Zero-point isotope shift between ⁹Be⁷⁹Br and ⁹Be⁸¹Br

The ²Σ⁺ state of ⁹Be⁷⁹Br, not rotating and with electron spin ignored, is modelled in cm⁻¹ on the whole line by

H = −3.522207 d²/dx² + V, V = 33730y² − 2100y³ + 2400y⁴ − 700y⁵, y = 1 − e⁻ˣ < 1.

Here x = 1.3(r − 1.99) for a bond length r in Å, and the reduced mass 8.088506 u gives the kinetic coefficient K = 3.522207. V was fitted to CCSD(T)/def2-TZVPP energies from 1.71 to 2.43 Å (rms error 3 cm⁻¹ about its unrounded minimum) and made to keep a single well outside that range; the rounded numbers define H.

For ⁹Be⁸¹Br (reduced mass 8.109027 u) V is the same and K = 3.513294. With E(K) the lowest eigenvalue, bound Δ = E(3.522207) − E(3.513294), and the rms spread of r in ⁹Be⁷⁹Br. All claims are about this model, not about experiment.

Bounds, including derived ones and any figure marked "at least", are rounded outwards (lower ones down, upper ones up). Percentages of Δ come from the printed bounds, and ⟨V⟩ is the printed upper bound less the kinetic energy.

Sturm's theorem gives V ≥ 33189(y − 6×10⁻⁵)² − 0.01, a Morse curve, so at each K used below

E(K) ≥ 0.99994√(33189K) − K/4 − 0.01.

This is 340.99 for ⁹Be⁷⁹Br and 340.56 for ⁹Be⁸¹Br. The state exp(−px − be⁻ˣ) has kinetic energy Kp/2. For ⁹Be⁷⁹Br, p = 97.45 and b = 98 give 171.61954 and ⟨V⟩ ≈ 172.30445, so E ≤ 343.92399, with energy variance 4.070. For ⁹Be⁸¹Br, p = 97.55 and b = 98.1 give 171.36091 and ⟨V⟩ ≈ 172.12860, so E ≤ 343.48951, with energy variance 4.082. From V ≥ 33000y², the next levels are at least 1014.8 and 1013.5. Temple's inequality subtracts 4.070/670.88 and 4.082/670.01, leaving the lower bounds 343.91791 and 343.48340.

Subtracting gives −2.5 ≤ Δ ≤ 3.4 with the Morse bound, which does not even fix the sign. But H is linear in K, so E(K) is concave, and the slope Δ/0.008913 lies between those of chords reaching a distance h further out on either side, to fictitious masses. Errors in E are then multiplied by 0.008913/h, while curvature costs more as h grows. With h = 0.5, the Morse formula gives E(4.022207) ≥ 364.32 and E(3.013294) ≥ 315.45, so

(364.32 − 343.92399)/0.5 ≤ Δ/0.008913 ≤ (343.48951 − 315.45)/0.5, or 0.36 ≤ Δ ≤ 0.50.

The table repeats this with three grades of bound on E, each also calculated at the fictitious masses. The last multiplies the trial state by a sextic in y (5 ms per mass), which gives [343.9220865, 343.9220866] and [343.4876196, 343.4876197] for the two real ones.

Δ from | Morse | Temple | Temple, 7 functions
subtraction | [−2.5, 3.4] | [0.428, 0.441] | [0.4344668, 0.4344670]
h = 2 | [0.36, 0.54] | [0.38, 0.53] | [0.38, 0.53]
h = 0.5 | [0.36, 0.50] | [0.419, 0.452] | [0.419, 0.452]
h = 0.1 | [0.16, 0.70] | [0.4305, 0.4385] | [0.4311, 0.4379]
h = 0.04 | [−0.3, 1.1] | [0.4315, 0.4374] | [0.4329, 0.4360]
h = 0.007 | [−3.4, 4.2] | [0.426, 0.443] | [0.43397, 0.43497]

With the Morse bound, chords at h = 0.5 narrow the width from 1360% of Δ to 32%. With Temple's, chords at h = 0.04 narrow the width from 3.0% of Δ to 1.4%. With 7 functions, subtraction (4.6×10⁻⁵% of Δ) beats the best chords (0.23%, at h = 0.007). The table's best ends give 0.4344668 ≤ Δ ≤ 0.4344670 cm⁻¹. The harmonic rule √33730·(√3.522207 − √3.513294) = 0.436385 is too high by at least 0.0019; less the Morse term 0.008913/4 it is 0.434157, too low by at least 0.00030.

The slope dE/dK is ⟨−d²/dx²⟩. Chords to K = 3.522207 ± 0.004, with 11 functions, put it between 48.7004 and 48.7283, so Heisenberg's inequality gives Var x ≥ 1/(4·48.7283). In the other direction, the sum rule Σₙ(Eₙ − E₀)|x₀ₙ|² = 3.522207 gives Var x ≤ 3.522207/(E₁ − E₀). From V ≥ 33200(y − 0.0002)² − 1, E₂ ≥ 1686, and Lehmann's method with 10 functions proves E₁ − E₀ ≥ 682.35. Dividing by the scale 1.3 Å⁻¹, the rms spread of r in ⁹Be⁷⁹Br lies in [5.509, 5.527] pm. A grid solution has 5.519 pm, with 0.58% of the sum rule beyond n = 1 (both uncertified). The harmonic value 5.4985 pm is too low by at least 0.010 pm.

Gaps and ratios use the printed bounds unless stated. Intermediate decimals and uncertified values are each rounded from full precision.